Replacing the long-range repulsion in a 12-dot piece of the triangular lattice by a short-range lower bound

The dots, with one orbital each, lie on a triangular grid:

   1       2
 3   4   5   6
       7   8   9  10
        11      12

The 19 nearest-neighbour bonds are 3–4–5–6, 7–8–9–10, 1–3, 1–4, 2–5, 2–6, 4–7, 5–7, 5–8, 6–8, 6–9, 7–11, 8–11, 9–12 and 10–12. The Hamiltonian is H = −t Σ hᵢⱼ + U Σ nᵢ↑nᵢ↓ + Σ Vᵢⱼnᵢnⱼ, where hᵢⱼ = Σσ (c†ᵢσ cⱼσ + h.c.) hops along a bond. Here t = 1 and U = 6, so energies are in units of t. The last sum has each pair of dots once. At r spacings apart, Vᵢⱼ is 3/r rounded to 0.01.

E₀ is the lowest energy of this finite extended Hubbard model with three electrons. How much of the repulsion can a short-range model keep, while staying below it as an operator?

Bounds are rounded outwards (lower ones down, upper ones up), and the uniform repulsion W is rounded down. Errors come from the printed numbers.

Up to one-body terms the repulsion is ½Σᵢⱼ Vᵢⱼnᵢnⱼ, with Vᵢᵢ = U. Its rows for inequivalent dots are:
dot 1: 6.00, 1.50, 3.00, 3.00, 1.73, 1.13, 1.50, 1.13, 0.87, 0.69, 1.00, 0.69
dot 2: 1.50, 6.00, 1.13, 1.73, 3.00, 3.00, 1.50, 1.73, 1.50, 1.13, 1.13, 1.00
dot 3: 3.00, 1.13, 6.00, 3.00, 1.50, 1.00, 1.73, 1.13, 0.83, 0.65, 1.13, 0.69
dot 4: 3.00, 1.73, 3.00, 6.00, 3.00, 1.50, 3.00, 1.73, 1.13, 0.83, 1.50, 0.87
dot 5: 1.73, 3.00, 1.50, 3.00, 6.00, 3.00, 3.00, 3.00, 1.73, 1.13, 1.73, 1.13
dot 6: 1.13, 3.00, 1.00, 1.50, 3.00, 6.00, 1.73, 3.00, 3.00, 1.73, 1.50, 1.50

Put xᵢ = nᵢ − ρᵢ, with ρ = (0.28, 0.11, 0.31, 0.3, 0.28, 0.22, 0.22, 0.28, 0.3, 0.31, 0.11, 0.28) rounded from the symmetry-averaged density of H's numerical ground state, so that Σxᵢ = 0; all eigenvalues below are on such neutral vectors. If V − W is positive semidefinite on them, dropping ½x·(V − W)x can only lower the energy. This is Onsager's argument, and it leaves the repulsion W and a one-body potential. The simpler model's ground state, tried in the full H, also gives an upper bound. A uniform on-site W can be as large as V's least eigenvalue, 1.833, whose charge pattern is (0.10, −0.15, 0.11, −0.41, 0.52, −0.12, 0.12, −0.52, 0.41, −0.11, 0.15, −0.10). With W = 1.83, the dropped term's mean in H's numerical ground state is spread over V's eigenvectors as follows.

eigenvalue v | ⟨x²⟩ along it | ½(v − 1.83)⟨x²⟩
1.833 | 0.2785 | 0.0004
2.170 | 0.2375 | 0.040
2.214 | 0.2052 | 0.039
2.403 | 0.2708 | 0.078
2.957 | 0.2937 | 0.165
3.011 | 0.2911 | 0.172
3.730 | 0.1515 | 0.144
3.978 | 0.2515 | 0.270
6.478 | 0.1380 | 0.321
7.397 | 0.1061 | 0.295
10.210 | 0.0619 | 0.259

A small semidefinite program then chooses, for each of three ranges, a W that is positive semidefinite on neutral vectors and makes that mean nearly least, and V − W ⪰ 0 is checked exactly after rounding. The table has one entry of each symmetry class where some W isn't 0.

dot or pair | V | W on-site | W up to one bond | W up to two bonds
1 | 6.00 | 2.66 | 4.16 | 5.07
2 | 6.00 | 2.71 | 4.17 | 3.69
3 | 6.00 | 3.01 | 4.38 | 5.33
4 | 6.00 | 1.81 | 3.53 | 4.81
5 | 6.00 | 1.56 | 3.30 | 4.32
6 | 6.00 | 2.01 | 3.52 | 4.55
1–3 | 3.00 | 0 | 1.47 | 2.31
1–4 | 3.00 | 0 | 1.02 | 2.04
2–5 | 3.00 | 0 | 0.96 | 1.23
2–6 | 3.00 | 0 | 1.16 | 1.37
3–4 | 3.00 | 0 | 1.08 | 2.17
4–5 | 3.00 | 0 | 0.77 | 1.61
4–7 | 3.00 | 0 | 0.77 | 1.75
5–6 | 3.00 | 0 | 0.86 | 1.47
5–7 | 3.00 | 0 | 0.76 | 1.50
5–8 | 3.00 | 0 | 0.66 | 1.39
1–5 | 1.73 | 0 | 0 | 0.49
1–7 | 1.50 | 0 | 0 | 0.43
2–4 | 1.73 | 0 | 0 | 0.24
2–7 | 1.50 | 0 | 0 | 0.01
2–8 | 1.73 | 0 | 0 | 0.22
2–9 | 1.50 | 0 | 0 | 0.22
3–5 | 1.50 | 0 | 0 | 0.37
3–7 | 1.73 | 0 | 0 | 0.73
4–6 | 1.50 | 0 | 0 | 0.22
4–8 | 1.73 | 0 | 0 | 0.38
6–7 | 1.73 | 0 | 0 | 0.32

Each interacting model's energy is certified by Cholesky factorization in every spin sector, in about 0.07 s. The best determinant found gives −4.076, which is 0.187 above the last row's upper bound. Errors are measured from that bound, as shares of this correlation energy.

W | largest eigenvalue of V − W | dropped term's mean in H's state | Σ⟨nᵢ↑nᵢ↓⟩ in the simpler model | E₀ ≥ | E₀ ≤ | lower bound's error
none (Hartree) | 10.21 | 3.876 | 0.15 | −8.584 | −3.582 | 2311%
uniform on-site | 8.38 | 1.783 | 0.10 | −6.285 | −3.926 | 1081%
on-site | 7.81 | 1.307 | 0.10 | −5.813 | −3.936 | 829%
up to one bond | 3.84 | 0.400 | 0.06 | −4.689 | −4.231 | 228%
up to two bonds | 1.51 | 0.144 | 0.05 | −4.413 | −4.257 | 80%
all of V | 0.00 | 0.000 | 0.05 | −4.264 | −4.263 | –

Cutting V off in the fluctuations x, while keeping the one-body potential, isn't safe. Taking U alone or U and the bonds' Vᵢⱼ as W leaves least eigenvalues of −4.17 and −4.82 in V − W, and gives energies of about −1.383 and −3.947, both above E₀.